One electron on the bare nuclei of C₂H₂N₂O (SMILES N#CC(N)=O)

The 7 nuclei of C₂H₂N₂O are fixed by this idealized Z-matrix, in bohr and degrees:
N1
C2 N1 2.2
C3 C2 2.75 N1 180
N4 C3 2.6 C2 117
O5 C3 2.3 C2 121 N4 180
H6 N4 1.9 C3 123 C2 0
H7 N4 1.9 C3 118 C2 180
One nonrelativistic electron in ℝ³ has H = −½Δ − Σ Zᵢ/rᵢ in atomic units. We enclose the deepest levels of this ion, C₂H₂N₂O³⁵⁺.

Bounds are rounded outwards (lower ones down, upper ones up). Percentages come from the printed numbers.

Near a nucleus Z, the other 6 attract by Φ + U₁ + U₂ + …, where the multipole Uₗ has the angular mean square (Mₗrˡ)²/(2l+1), so M₁ is the field. Its 1s level should be near e = −Z²/2 − Φ. Distances are shown rounded, but all sums use them unrounded.
N1: Φ = 6/2.2 + 6/4.95 + 7/6.55 + 8/6.44 + 1/6.52 + 1/8.37 ≈ 6.522, so e ≈ −31.022. The fields, 1.2 from C2, 0.24 from C3, 0.19 from O5, 0.16 from N4 and 2 more, combine to M₁ = 1.85; M₂ = 0.662 and M₃ = 0.272.
C2: Φ = 7/2.2 + 6/2.75 + 7/4.56 + 8/4.40 + 1/4.96 + 1/6.29 ≈ 9.077, so e ≈ −27.077. The fields, 1.4 from N1, 0.79 from C3, 0.41 from O5, 0.34 from N4 and 2 more, combine to M₁ = 0.061; M₂ = 1.06 and M₃ = 0.180.
C3: Φ = 7/4.95 + 6/2.75 + 7/2.6 + 8/2.3 + 1/3.97 + 1/3.87 ≈ 10.277, so e ≈ −28.277. The fields, 1.5 from O5, 1.0 from N4, 0.79 from C2, 0.29 from N1 and 2 more, combine to M₁ = 0.352; M₂ = 0.768 and M₃ = 0.449.
N4: Φ = 7/6.55 + 6/4.56 + 6/2.6 + 8/4.29 + 2×1/1.9 ≈ 7.609, so e ≈ −32.109. The fields, 0.89 from C3, 0.44 from O5, 0.29 from C2, 0.28 from H6 and 2 more, combine to M₁ = 1.36; M₂ = 0.482 and M₃ = 0.231.
O5: Φ = 7/6.44 + 6/4.40 + 6/2.3 + 7/4.29 + 1/6.01 + 1/4.72 ≈ 7.069, so e ≈ −39.069. The fields, 1.1 from C3, 0.38 from N4, 0.31 from C2, 0.17 from N1 and 2 more, combine to M₁ = 1.90; M₂ = 0.602 and M₃ = 0.225.

Cutting space into disjoint balls and their exterior, with Neumann conditions, lowers every level. For a nucleus alone in a ball of radius d, the slopes of hydrogen's regular s and p solutions at Zd give floors, in units of Z²: O (d = 1) has its first two levels above −0.501×64 and −0.159×64; N (d = 0.8) has its first two levels above −0.503×49 and −0.181×49; C (d = 0.8) has its first two levels above −0.509×36 and −0.193×36; H (d = 0.5) has no level under −3.056. In C3's ball the others attract by at most Σ Z/(distance − 0.8) ≈ 7/4.15 + 6/1.95 + 7/1.8 + 8/1.5 + 1/3.17 + 1/3.07, which rounds up to 14.7. The exterior's potential is harmonic, so it is lowest on some ball's surface. For each ball, here are that attraction, the floors under its first two levels, and the floor under the potential on its surface.
ball | others | first | second | surface
N1 | 8.7 | −33.4 | −17.6 | −17.5
C2 | 12.6 | −31.0 | −19.6 | −20.1
C3 | 14.7 | −33.1 | −21.7 | −22.2
N4 | 10.3 | −35.0 | −19.2 | −19.1
O5 | 10.3 | −42.4 | −20.5 | −18.3
H6 (the worst H) | 11.1 | −14.2 | – | −13.1
So at most 5 levels lie under ρ = −22.2, set by C3's surface, and the ground energy is at least −42.4, against −648 for the united atom.

With that count, Temple's lower bound lies about σ²/(−22.2 − e) under the energy of a trial function with variance σ². A plain 1s has σ² ≈ M₁²/Z² + 9M₂²/2Z⁴ + 45M₃²/Z⁶. The factor 1 + Σ Uₗ(1/(lZ²) + r/((l+1)Z)), over l ≤ L, cancels those multipoles and gains about 9M₁²/4Z⁴ + 15M₂²/2Z⁶ + 525M₃²/8Z⁸.
N1: σ² ≈ 1.85²/49 + 0.662²/534 + 0.272²/2614 ≈ 0.071, and with every remainder bounded it is at most 0.072, costing 0.072/8.82 = 0.0082. Polarizing gains 0.0032 + 2.8×10⁻⁵ + 8.4×10⁻⁷, and leaves σ² ≤ 0.0013, 0.00015, 9.8×10⁻⁵ for L = 1, 2, 3.
C2: σ² ≈ 0.061²/36 + 1.06²/288 + 0.180²/1037 ≈ 0.0040, and with every remainder bounded it is at most 0.0043, costing 0.0043/4.88 = 0.00088. Polarizing gains 6.5×10⁻⁶ + 0.00018 + 1.3×10⁻⁶, and leaves σ² ≤ 0.0042, 8.1×10⁻⁵, 4.5×10⁻⁵ for L = 1, 2, 3.
C3: σ² ≈ 0.352²/36 + 0.768²/288 + 0.449²/1037 ≈ 0.0057, and with every remainder bounded it is at most 0.0059, costing 0.0059/6.08 = 0.00097. Polarizing gains 0.00022 + 9.5×10⁻⁵ + 7.9×10⁻⁶, and leaves σ² ≤ 0.0025, 0.00028, 3.2×10⁻⁵ for L = 1, 2, 3.
N4: σ² ≈ 1.36²/49 + 0.482²/534 + 0.231²/2614 ≈ 0.038, and with every remainder bounded it is at most 0.039, costing 0.039/9.91 = 0.0039. Polarizing gains 0.0017 + 1.5×10⁻⁵ + 6.1×10⁻⁷, and leaves σ² ≤ 0.00062, 5.8×10⁻⁵, 3.1×10⁻⁵ for L = 1, 2, 3.
O5: σ² ≈ 1.90²/64 + 0.602²/910 + 0.225²/5825 ≈ 0.057, and with every remainder bounded it is at most 0.057, costing 0.057/16.9 = 0.0034. Polarizing gains 0.0020 + 1.0×10⁻⁵ + 2.0×10⁻⁷, and leaves σ² ≤ 0.00059, 4.6×10⁻⁵, 3.3×10⁻⁵ for L = 1, 2, 3.

Lehmann's method treats the 5 functions together: if (H−λ)(H−ρ) is negative on the span of m of them, m levels lie between λ and ρ. Terms between sites are bounded by Cauchy–Schwarz. This and Ritz's upper bounds take 0.5 s of interval arithmetic. The table has each level's enclosure without polarization, its widths before rounding as L grows, and the best enclosure.
level | near | L=0 | widths at L=1, 2, 3 | best | width/Φ
1 | O5 | [−39.0726, −39.0691] | 3×10⁻⁵, 2×10⁻⁶, 2×10⁻⁶ | [−39.071156, −39.071153] | 4×10⁻⁵%
2 | N4 | [−32.1131, −32.1092] | 6×10⁻⁵, 6×10⁻⁶, 3×10⁻⁶ | [−32.110967, −32.110963] | 5×10⁻⁵%
3 | N1 | [−31.0301, −31.0219] | 0.0001, 2×10⁻⁵, 1×10⁻⁵ | [−31.02520, −31.02518] | 0.0003%
4 | C3 | [−28.27760, −28.27662] | 0.0004, 5×10⁻⁵, 7×10⁻⁶ | [−28.276951, −28.276943] | 8×10⁻⁵%
5 | C2 | [−27.07743, −27.07655] | 0.0008, 2×10⁻⁵, 1×10⁻⁵ | [−27.07676, −27.07674] | 0.0002%

The N levels spread over at least 1.08, from N4 up to N1. The C levels spread over at least 1.20, from C3 up to C2. To more digits N1's e is in [−31.0219212, −31.0219211], so level 3 lies between 0.00325 and 0.00328 below it. The balls' −42.4 was 8.5% too low.